Stability against breakup of charges (−1, −1, −1, −2, +5) of masses (10, 3, 3, 3, 1)

Five point charges move in continuous three-dimensional space, with H = Σ pᵢ²/2mᵢ + Σᵢ<ⱼ qᵢqⱼ/rᵢⱼ and ħ = 1. Particles 1 to 5 have charges −1, −1, −1, −2, +5 and masses 10, 3, 3, 3, 1. E is the bottom of the spectrum, at zero total momentum, with identical particles symmetric in space. Labels such as 15 name groups of particles. Is there a bound state, and by how much?

All bounds are rounded outwards (lower ones down, upper ones up). Percentages come from the printed numbers and, except the first trial function's, are rounded down.

By the HVZ theorem the continuum starts at the lowest breakup into two fragments. A trial energy proves binding only against lower bounds on those. A fragment with no attraction counts as 0, and a pair with attraction −g/r and ν = 1/mᵢ + 1/mⱼ has −g²/(2ν). Triples are bounded below by a verified local energy (Barta) or by their pairs, and quadruples by a splitting into triples. Upper bounds come from Gaussians or from their own breakups. Rounded outwards:
15: g = 5, ν = 1.1, energy [−11.364, −11.363]
25, 35: g = 5, ν = 4/3, energy −9.375
45: g = 10, ν = 4/3, energy −37.5
125, 135: [−21.365, −21.320], at least 87% below its pair 15
145: [−46.659, −46.561], at least 24% below its pair 45
235: [−18.527, −18.506], at least 97% below its pair 25
245, 345: [−43.962, −43.883], at least 17% below its pair 45
1235: [−29.731, −28.880]
1245, 1345: [−51.885, −50.683]
2345: [−48.940, −48.076]

The breakups, up to symmetry, are:
fragments | their charges | energy
1245 + 3 | +1, −1 | [−51.885, −50.683]
2345 + 1 | +1, −1 | [−48.940, −48.076]
145 + 23 | +2, −2 | [−46.659, −46.561]
245 + 13 | +2, −2 | [−43.962, −43.883]
123 + 45 | −3, +3 | −37.5
1235 + 4 | +2, −2 | [−29.731, −28.880]
125 + 34 | +3, −3 | [−21.365, −21.320]
235 + 14 | +3, −3 | [−18.527, −18.506]
234 + 15 | −4, +4 | [−11.364, −11.363]
124 + 35 | −4, +4 | −9.375
1234 + 5 | −5, +5 | 0
The lowest is 1245 + 3. If the lowest breakup has oppositely charged fragments, their 1/r tail binds them. Here every breakup is of that type. So the system is bound whatever a trial function gives.

A first trial function is exp(−Σ aᵢⱼrᵢⱼ²), with a₁₅ = 2.3, a₂₅ = a₃₅ = 0.70, a₄₅ = 16 and the rest zero. Its kinetic energy is (3/2)Σaν ≈ (3/2)(2.3 × 1.1 + 2 × 0.70 × 4/3 + 16 × 4/3) ≈ 38.6. Each ⟨1/r⟩ is √(8/(πΩ)), where Ω is the pair's resistance in a network of conductances aᵢⱼ: Ω₁₂ = Ω₁₃ = 1.863, Ω₁₄ = 0.4973, Ω₁₅ = 0.4348, Ω₂₃ = 2.857, Ω₂₄ = Ω₃₄ = 1.491, Ω₂₅ = Ω₃₅ = 1.429, Ω₄₅ = 0.06250. The potential energy is 2 × 1.169 + 2 × 2.263 − 5 × 2.420 + 0.9441 + 4 × 1.307 − 10 × 1.335 − 10 × 6.383 ≈ −76.2. The total, about −37.6, is 28% short of −51.885.

Sums of such Gaussians, symmetrized and with every aᵢⱼ locally optimized as a random search adds terms, under a growing cap on their widths, give in ball arithmetic the upper bounds U. Margins are relative, and rounded down.
Gaussians | U | margin below −51.885 | below −50.683 (no proof) | seconds
1 | −44.3 | −14.7% | −12.6% | 0.02
4 | −50.8 | −2.10% | 0.230% | 0.09
12 | −52.2 | 0.607% | 2.99% | 0.4
35 | −52.574 | 1.32% | 3.73% | 1.3
100 | −52.632 | 1.43% | 3.84% | 4.1
300 | −52.640 | 1.45% | 3.86% | 23

U first passes −51.885 with 12 Gaussians. The system is bound, by at least 0.755. A separate splitting of H into triples gives E ≥ −55.49, so the binding energy is at most 4.81.

In the last trial state (⟨1/r⟩ is rounded so as to raise the energy, and ⟨r⟩ is uncertified):
pairs | qᵢqⱼ | ⟨1/r⟩ | ⟨r⟩ | ⟨r⟩ of the pair alone
12, 13 | +1 | 2.7503 | 0.493 | –
14 | +2 | 4.5317 | 0.289 | –
15 | −5 | 5.1507 | 0.280 | 0.330
23 | +1 | 2.0392 | 0.650 | –
24, 34 | +2 | 2.9259 | 0.479 | –
25, 35 | −5 | 3.1940 | 0.472 | 0.400
45 | −10 | 7.5893 | 0.196 | 0.200